A pseudospin-9/2 Bose gas with collision energies 1, 7, 0, 3, 9: bounds for all particle numbers

N bosons share the 10 states of a pseudospin f = 9/2, such as the lowest Landau level of a sphere with 9 vortices. With n_F the number of pairs of total spin F = 1, 3, 5, 7, 9,
H = n₁ + 7 n₃ + 3 n₇ + 9 n₉.
Bound the ground-state energy E_N for every N, and the energy per pair e = lim 2E_N/N².

Bounds are rounded outwards (lower ones down, upper ones up), and the certificate's constant and x_F terms down. Gaps and percentages come from the printed numbers.

The energy per pair is linear in the fractions x_F of pairs with each F, and any condensate bounds it from above. In one Zeeman state the x_F are squared Clebsch–Gordan coefficients, and the energies are about 9 for |9/2⟩, 6.176 for |7/2⟩, 4.572 for |5/2⟩, 5.674 for |3/2⟩ and 4.972 for |1/2⟩. The lowest has x = (0, 0, 21/65, 56/221, 36/85). Among all superpositions of two Zeeman states, the following have the two lowest interior minima. The state √p |7/2⟩ + √(1 − p) |−7/2⟩ has at most (105/17) p² + (105/17) (1 − p)² + 2.2023 p(1 − p), which is at most 3.639 at p = 1/2. The state √p |7/2⟩ + √(1 − p) |−5/2⟩ has at most (105/17) p² + (5052/1105) (1 − p)² + 4.6523 p(1 − p), which is at most 3.745 at p = 0.368. Varying all 10 amplitudes gives e ≤ 3.639, with x ≈ (0.145, 0.025, 0.254, 0.311, 0.265).

For k = 1, …, 9, the rank-k multipole's square, N + 2 Σ R_k(F) n_F with the 6j symbol R_k(F) = 10{9/2 9/2 F; 9/2 9/2 k}, isn't negative. So G_k = Σ R_k(F) x_F ≥ −1/(N − 1), which tends to 0. Minimizing over the x_F under such conditions bounds e from below. Start from e ≥ 0 at x₅ = 1, and each time impose the violated one that gains most. Bounds come from the unrounded minima.
1. G₁ = (−95 x₁ − 75 x₃ − 39 x₅ + 13 x₇ + 81 x₉)/99 is −13/33 there. Imposing G₁ ≥ 0 gives e ≥ 2.250, at x₅ = 1/4 and x₇ = 3/4. In its place, G₅ (which was −0.40) would give 1.422, G₂ (which was −0.29) would give 0.246 and G₄ (which was −0.020) would give 0.032.
2. G₂ = (58 x₁ + 23 x₃ − 19 x₅ − 32 x₇ + 36 x₉)/66 is −0.436 there. Imposing G₂ ≥ 0 gives e ≥ 2.981, at x₁ ≈ 0.011, x₅ ≈ 0.659 and x₉ ≈ 0.330. In its place, G₃ (which was −0.083) would give 2.366.
3. G₅ = (−338 x₁ + 387 x₃ − 339 x₅ + 376 x₇ + 36 x₉)/858 is −0.251 there. Imposing G₅ ≥ 0 gives e ≥ 3.319, at x₁ ≈ 0.136, x₅ ≈ 0.277, x₇ ≈ 0.350 and x₉ ≈ 0.237.
All 9 now hold. As Σ x_F = 1,
x₁ + 7 x₃ + 3 x₇ + 9 x₉ ≥ 3.3191 + 4.764 G₁ + 3.165 G₂ + 1.346 G₅ + 5.5799 x₃,
so for every N, 3.3191 N(N − 1) − 9.275 N ≤ 2E_N ≤ 3.639 N(N − 1). This certificate is rounded.

Unrounded, the best condensate has, for k ≤ 8, G₁ ≈ 1.3×10⁻⁵, G₂ ≈ 0.057, G₃ ≈ 0.0036, G₄ ≈ 0.19, G₅ ≈ 0.00090, G₆ ≈ 0.14, G₇ ≈ 0.16, G₈ ≈ 0.013. With its energy rounded up to 3.639, the excess of 0.3199 over 3.3191 comes from the certificate's terms (multiplier times value in the unrounded state), led by 3.165·0.0571 for G₂ (56%) and 5.5799·0.0245 for x₃ (43%). The other 1% is rounding and smaller terms.

Any q of the bosons have at least the q-particle ground energy, so that energy per pair also bounds e. It can be taken for the plain H, or after subtracting the best multiples of the G_k.
q | levels | e ≥, plain | e ≥, with G_k | gap | time
2 | 5 | 0.000 | 3.319 | 26% | <1 ms
3 | 15 | 1.391 | 3.319 | 26% | 0.1 s
4 | 43 | 1.391 | 3.319 | 26% | 0.3 s
6 | 227 | 2.496 | 3.337 | 24% | 1 s
8 | 910 | 2.731 | 3.366 | 22% | 3 s
Gaps are shares of 268/55 − 3.639, the gain over the mean pair energy. So 3.366 ≤ e ≤ 3.639, with the lower bound from the row q = 8, whose own certificate isn't printed. With the energy capped at that upper bound, the linear program proves that the optimal condensate has 0.079 ≤ x₁ ≤ 0.149 and a spin per boson, √(24.75 G₁), of at most 1.29.

At finite N, the bounds on E_N are:
N | ≥ (same certificate) | ≥ (linear program at this N) | ≤ (diagonalization) | ≤ (condensate)
5 | 10.0 | 10.0 | 22.3 | 36.4
6 | 21.9 | 21.9 | 37.5 | 54.6
8 | 55.8 | 55.8 | 76.5 | 101.9
9 | 77.7 | 77.7 | 104.9 | 131.1
12 | 163.4 | 163.4 | 203.2 | 240.2